Classical Heisenberg spins on the spinel cation lattice, with J₁, J₂, J₄ and J₅

The infinite spinel cation lattice has sites (1,1,−3), (3,−1,−1) of type A and (0,0,0), (2,2,0), (2,0,2), (0,2,2) of type B, repeated with periods (4,4,0), (4,0,4) and (0,4,4), with metric R² = x² + y² + z². Each site has a classical unit vector S in three dimensions, and H = Σ J Sᵢ·Sⱼ, counting each pair once, with couplings labelled by symmetry class.

class | R² | example | pairs per site
1 | 8 | (0,0,0) to (2,2,0), B–B | 2
2 | 11 | (−3,1,1) to (0,0,0), A–B | 4
4 | 24 | (0,0,0) to (4,−2,2), B–B | 4
5 | 27 | (5,1,1) to (0,0,0), A–B | 4

Bound the ground-state energy per site, E₀, for (J₁, J₂, J₄, J₅) = (8, −2, −1, 2), (5, 2, 1, −3), (−4, −1, 1, 1) and (6, 3, 3, 1).

Decimal bounds are rounded outwards (lower ones down, upper ones up). Gaps come from the printed bounds.

The Luttinger–Tisza method relaxes |S| = 1 on every site to ⟨|S|²⟩ = 1 on average. The energy is then a quadratic form in Fourier modes, so E₀ ≥ min λ(k), where λ is the lowest eigenvalue of Λ = ½ Σ J e^(ik·r), summed over the separations r from one sublattice to another. Here k·r = ux + vy + wz, and the sublattices are those of (1,1,−3), (3,−1,−1), (0,0,0), (0,2,2), (2,0,2) and (2,2,0). The nonzero upper entries are
Λ₁₃ = (1/2)J₂(e^(i(3u−v−w)) + e^(i(−u+3v−w)) + e^(i(−u−v+3w))) + (1/2)J₅(e^(i(−u−v−5w)) + e^(i(−u−5v−w)) + e^(i(−5u−v−w)))
Λ₁₄ = (1/2)J₂(e^(i(3u+v+w)) + e^(i(−u+v−3w)) + e^(i(−u−3v+w))) + (1/2)J₅(e^(i(−u+5v+w)) + e^(i(−u+v+5w)) + e^(i(−5u+v+w)))
Λ₁₅ = (1/2)J₂(e^(i(u+3v+w)) + e^(i(u−v−3w)) + e^(i(−3u−v+w))) + (1/2)J₅(e^(i(5u−v+w)) + e^(i(u−v+5w)) + e^(i(u−5v+w)))
Λ₁₆ = (1/2)J₂(e^(i(u+v+3w)) + e^(i(u−3v−w)) + e^(i(−3u+v−w))) + (1/2)J₅(e^(i(5u+v−w)) + e^(i(u+5v−w)) + e^(i(u+v−5w)))
Λ₂₃ = (1/2)J₂(e^(i(u+v−3w)) + e^(i(u−3v+w)) + e^(i(−3u+v+w))) + (1/2)J₅(e^(i(5u+v+w)) + e^(i(u+5v+w)) + e^(i(u+v+5w)))
Λ₂₄ = (1/2)J₂(e^(i(u+3v−w)) + e^(i(u−v+3w)) + e^(i(−3u−v−w))) + (1/2)J₅(e^(i(5u−v−w)) + e^(i(u−v−5w)) + e^(i(u−5v−w)))
Λ₂₅ = (1/2)J₂(e^(i(3u+v−w)) + e^(i(−u+v+3w)) + e^(i(−u−3v−w))) + (1/2)J₅(e^(i(−u+5v−w)) + e^(i(−u+v−5w)) + e^(i(−5u+v−w)))
Λ₂₆ = (1/2)J₂(e^(i(3u−v+w)) + e^(i(−u+3v+w)) + e^(i(−u−v−3w))) + (1/2)J₅(e^(i(−u−v+5w)) + e^(i(−u−5v+w)) + e^(i(−5u−v+w)))
Λ₃₄ = J₁ cos(2v+2w) + J₄(cos(4u+2v−2w) + cos(4u−2v+2w))
Λ₃₅ = J₁ cos(2u+2w) + J₄(cos(2u+4v−2w) + cos(2u−4v−2w))
Λ₃₆ = J₁ cos(2u+2v) + J₄(cos(2u−2v+4w) + cos(2u−2v−4w))
Λ₄₅ = J₁ cos(2u−2v) + J₄(cos(2u+2v+4w) + cos(2u+2v−4w))
Λ₄₆ = J₁ cos(2u−2w) + J₄(cos(2u+4v+2w) + cos(2u−4v+2w))
Λ₅₆ = J₁ cos(2v−2w) + J₄(cos(4u+2v+2w) + cos(4u−2v−2w))

Symmetric points of the zone, with some exact eigenvalues, are:
k₁ = (0°, 0°, 0°): −J₁ − 2J₄ (×3), 0, and two more
k₂ = (45°, 0°, 0°): 2J₄ − J₁ (×2), and four more
k₃ = (45°, 22.5°, 0°): J₁ − 2J₄ (×2), and four more
k₄ = (22.5°, 22.5°, 22.5°): −J₁ (×2), and four more

For (8, −2, −1, 2), in terms of each class's mean C = ⟨Sᵢ·Sⱼ⟩, the energy per site is E = 16C₁ − 8C₂ − 4C₄ + 8C₅ ≥ −36. A squared sum of the spins a, b, c, … of a cluster is never negative, and averaging it over the cluster's symmetry images constrains these means. Brackets give the classes of its pairs. Elaborate squares can do better than simple ones, but are listed only where they match the best bound from λ.
On the regular tetrahedron a (0,0,0), b (2,2,0), c (2,0,2), d (0,2,2) [all pairs in class 1], ⟨|a + b + c + d|²⟩ = 4 + 12C₁, so L₁ = 1 + 3C₁ ≥ 0.
On the tetrahedron a (3,−1,−1), b (0,0,0), c (2,2,0), d (2,0,2) [bc, bd, cd in class 1; ab, ac, ad in 2], ⟨|b + c + d − a|²⟩ = 4 + 6C₁ − 6C₂, so L₂ = 2 + 3C₁ − 3C₂ ≥ 0.
On the tetrahedron a (0,0,0), b (2,2,0), c (−3,1,1), d (−2,4,2) [ab in 1; ac, cd in 2; ad, bd in 4; bc in 5], ⟨|a + b + c − d|²⟩ = 4 + 2C₁ − 4C₄ + 2C₅, so L₃ = 2 + C₁ − 2C₄ + C₅ ≥ 0.
On (0,0,0), (5,1,1), (0,2,2) [ac in 1; ab, bc in 5], L₄ = ⟨|a + b + c|²⟩ = 3 + 2C₁ + 4C₅ ≥ 0. So E + 89/6 = L₁ + (8/3)L₂ + 2L₃ + (3/2)L₄ ≥ 0.
In floating point, λ = −6, −10, −11.4031, −8.4853 at the symmetric points. The least found is −12.6052, at k = (29.9°, 29.9°, 0°). A grid of N steps along each reciprocal period misses at most B(2π/N)²/8, where B sums bounds on Λ's second derivatives in those phases. With B = 585/16, the grids N = 8, 64, 8192 (refined only where needed, in interval arithmetic) have the least λ = −12.3551, −12.6017, −12.6052, and so prove E₀ ≥ −15.2, −12.646, −12.6053, in 10 s. The eigenvector there would need |S|² = (0.49, 0.49, 2.14, 0.37, 0.37, 2.14) on the sublattices.
Lyons and Kaplan fix ⟨|S|²⟩ on each type of site, so a shift of Λ’s diagonal that sums to zero costs unit spins nothing. Adding −203/50 on A and 203/100 on B lifts the least λ to −12.0195, at k = (29.5°, 29.5°, 0°). With B = 585/16, the grid N = 8192 has the least λ = −12.0195, and so proves E₀ ≥ −12.0196, in 10 s. The eigenvector there would need |S|² = (1.00, 1.00, 1.72, 0.28, 0.28, 1.72) on the sublattices.
Coplanar spins at azimuth k·r + φ on the site at r (one φ for each sublattice), with k = (28.9°, 0°, 61.1°), φ = (0°, 180°, −32.1°, −90°, 32.1°, 90°), all at polar angle 90° (as whenever none is given), have C = (−0.33333, 0.25441, 0.27958, −0.25434) and E ≤ −10.5216. So −12.0196 ≤ E₀ ≤ −10.5216. Relative to the size of the upper bound, the gaps were 242% (bonds), 41% (squares), 20% (Luttinger–Tisza) and 14% (Lyons–Kaplan).

For (5, 2, 1, −3), E = 10C₁ + 8C₂ + 4C₄ − 12C₅ ≥ −34.
On the sites of L₄, L₅ = ⟨|a − b + c|²⟩ = 3 + 2C₁ − 4C₅ ≥ 0.
On the tetrahedron a (0,0,0), b (2,2,0), c (−3,1,1), d (2,0,2) [ab, ad, bd in 1; ac in 2; bc, cd in 5], L₆ = ⟨|a − b + 2c − d|²⟩ = 7 − 2C₁ + 4C₂ − 8C₅ ≥ 0.
On a (0,−2,−2), b (3,−1,−1), c (0,0,0), d (2,2,0), e (2,0,2) [ac, cd, ce, de in 1; ab, bc, bd, be in 2; ad, ae in 4], L₇ = ⟨|a + b + c + d + e|²⟩ = 5 + 8C₁ + 8C₂ + 4C₄ ≥ 0.
On the tetrahedron a (−4,2,−2), b (0,0,0), c (−3,1,1), d (−2,4,2) [ac, bc, cd in 2; ab, ad, bd in 4], ⟨|a + b + c + d|²⟩ = 4 + 6C₂ + 6C₄, so L₈ = 2 + 3C₂ + 3C₄ ≥ 0. So E + 286/21 = (17/7)L₅ + (2/7)L₆ + (5/7)L₇ + (8/21)L₈ ≥ 0.
Here λ = −7, −3, −6.7202, −10.6066 at the symmetric points. The least found is −11.9009, at k = (13.9°, 13.9°, 13.9°). With B = 2349/64, the grids N = 8, 64, 8192 have the least λ = −11.6278, −11.8994, −11.90088, and so prove E₀ ≥ −14.5, −11.944, −11.9009, in 5 s. The eigenvector there would need |S|² = (1.26, 1.26, 2.76, 0.24, 0.24, 0.24) on the sublattices.
Adding 44/19 on A and −22/19 on B lifts the least λ to −11.7501, at k = (13.2°, 13.2°, 13.2°). With B = 2349/64, the grid N = 8192 has the least λ = −11.7501, and so proves E₀ ≥ −11.7502, in 5 s. The eigenvector there would need |S|² = (1.0000, 1.0000, 3.1501, 0.2833, 0.2833, 0.2833) on the sublattices.
Coplanar spins with k = (18.5°, 0°, 0°), φ = (0°, 180°, 90°, 90°, −90°, −90°) have C = (−0.19909, −0.06317, −0.44054, 0.54455) and E ≤ −10.7930. So −11.7502 ≤ E₀ ≤ −10.7930. The gaps were 215% (bonds), 26% (squares), 10% (Luttinger–Tisza) and 8.9% (Lyons–Kaplan).

For (−4, −1, 1, 1), E = −8C₁ − 4C₂ + 4C₄ + 4C₅ ≥ −20.
On the tetrahedron a (−2,−2,0), b (0,0,0), c (2,0,2), d (0,2,2) [ab, bc, bd, cd in 1; ac, ad in 4], L₉ = ⟨|a − 2b + c + d|²⟩ = 7 − 10C₁ + 4C₄ ≥ 0.
On a (0,0,0), b (2,2,0), c (−3,1,1), d (2,0,2), e (0,2,2) [ab, ad, ae, bd, be, de in 1; ac, ce in 2; bc, cd in 5], L₁₀ = ⟨|b + c + d − a − e|²⟩ = 5 − 4C₁ − 4C₂ + 4C₅ ≥ 0.
On the sites of L₈, ⟨|a + b − c + d|²⟩ = 4 − 6C₂ + 6C₄, so L₁₁ = 2 − 3C₂ + 3C₄ ≥ 0.
On the tetrahedron a (−2,−2,0), b (0,0,0), c (−3,1,1), d (2,0,2) [ab, bd in 1; ac, bc in 2; ad in 4; cd in 5], ⟨|a − b + c + d|²⟩ = 4 − 4C₁ + 2C₄ + 2C₅, so L₁₂ = 2 − 2C₁ + C₄ + C₅ ≥ 0. So E + 71/8 = (1/4)L₉ + (5/8)L₁₀ + (1/2)L₁₁ + (3/2)L₁₂ ≥ 0.
Here λ = −6, −6, −6, −8.6904 at the symmetric points. The least found is −8.6904, at k₄. With B = 657/32, the grids N = 8, 64, 8192 each have the least λ = −8.6904, and so prove E₀ ≥ −10.3, −8.716, −8.6905, in 3 s. The eigenvector at (22.5°, 22.5°, 22.5°) would need |S|² = (0.2208, 0.2208, 0, 1.8528, 1.8528, 1.8528) on the sublattices.
Adding −209/50 on A and 209/100 on B lifts the least λ to −7.6427, at k₄. With B = 657/32, the grid N = 8192 has the least λ = −7.6427, and so proves E₀ ≥ −7.6428, in 3 s. The eigenvector at (22.5°, 22.5°, 22.5°) would need |S|² = (1.0005, 1.0005, 0, 1.3330, 1.3330, 1.3330) on the sublattices.
Coplanar spins with k = (21.4°, 21.4°, 21.4°), φ = (0°, 42.7°, 21.4°, 21.4°, 21.4°, 21.4°) have C = (0.53836, 0.39503, 0.04130, −0.28241) and E ≤ −6.8514. Coplanar spins, optimized in the 24-site cell with periods (4,0,4), (4,8,−4), (−4,8,4) (directions not listed), have C = (0.63807, 0.28452, 0, −0.28452) and E ≤ −7.3807. So −7.6428 ≤ E₀ ≤ −7.3807. The gaps were 171% (bonds), 20% (squares), 18% (Luttinger–Tisza) and 3.6% (Lyons–Kaplan).

For (6, 3, 3, 1), E = 12C₁ + 12C₂ + 12C₄ + 4C₅ ≥ −40.
On the sites of L₃, ⟨|a + b + c + d|²⟩ = 4 + 2C₁ + 4C₂ + 4C₄ + 2C₅, so L₁₃ = 2 + C₁ + 2C₂ + 2C₄ + C₅ ≥ 0.
On a (−2,−2,0), b (0,0,0), c (−3,1,1), d (2,0,2), e (0,2,2) [ab, bd, be, de in 1; ac, bc, ce in 2; ad, ae in 4; cd in 5], L₁₄ = ⟨|a + b + c + d + e|²⟩ = 5 + 8C₁ + 6C₂ + 4C₄ + 2C₅ ≥ 0.
On (−4,2,−2), (0,0,0), (−2,4,2) [all pairs in class 4], ⟨|a + b + c|²⟩ = 3 + 6C₄, so L₁₅ = 1 + 2C₄ ≥ 0. So E + 104/9 = (4/9)L₈ + (4/3)L₁₃ + (4/3)L₁₄ + (4/3)L₁₅ ≥ 0.
Here λ = −12, −4, −2, −6 at the symmetric points. The least found is −12.0305, at k = (8.7°, 0°, 0°). That is weaker than the bound so far. The eigenvector there would need |S|² = (0.014, 0.014, 1.493, 1.493, 1.493, 1.493) on the sublattices.
Adding −102/25 on A and 51/25 on B lifts the least λ to −10.0667, at k = (11.6°, 0°, 0°). With B = 573/16, the grid N = 8192 has the least λ = −10.0667, and so proves E₀ ≥ −10.0668, in 4 s.
Coplanar spins with k = (0°, 0°, 0°), φ = (0°, 0°, 180°, 0°, 120°, −120°) have C = (−1/4, −1/4, −1/4, −1/4) and E = −10. Noncoplanar spins with k = (0°, 0°, −11.6°), φ = (0°, 180°, 90°, −90°, −90°, 90°) and polar angles (166°, 166°, 76°, 76°, 76°, 76°) have C = (−0.20454, −0.22155, −0.30195, −0.33256) and E ≤ −10.0667. So −10.0668 ≤ E₀ ≤ −10.0667. The gaps were 297% (bonds), 15% (squares) and 0.00099% (Lyons–Kaplan, all from the grid and rounding).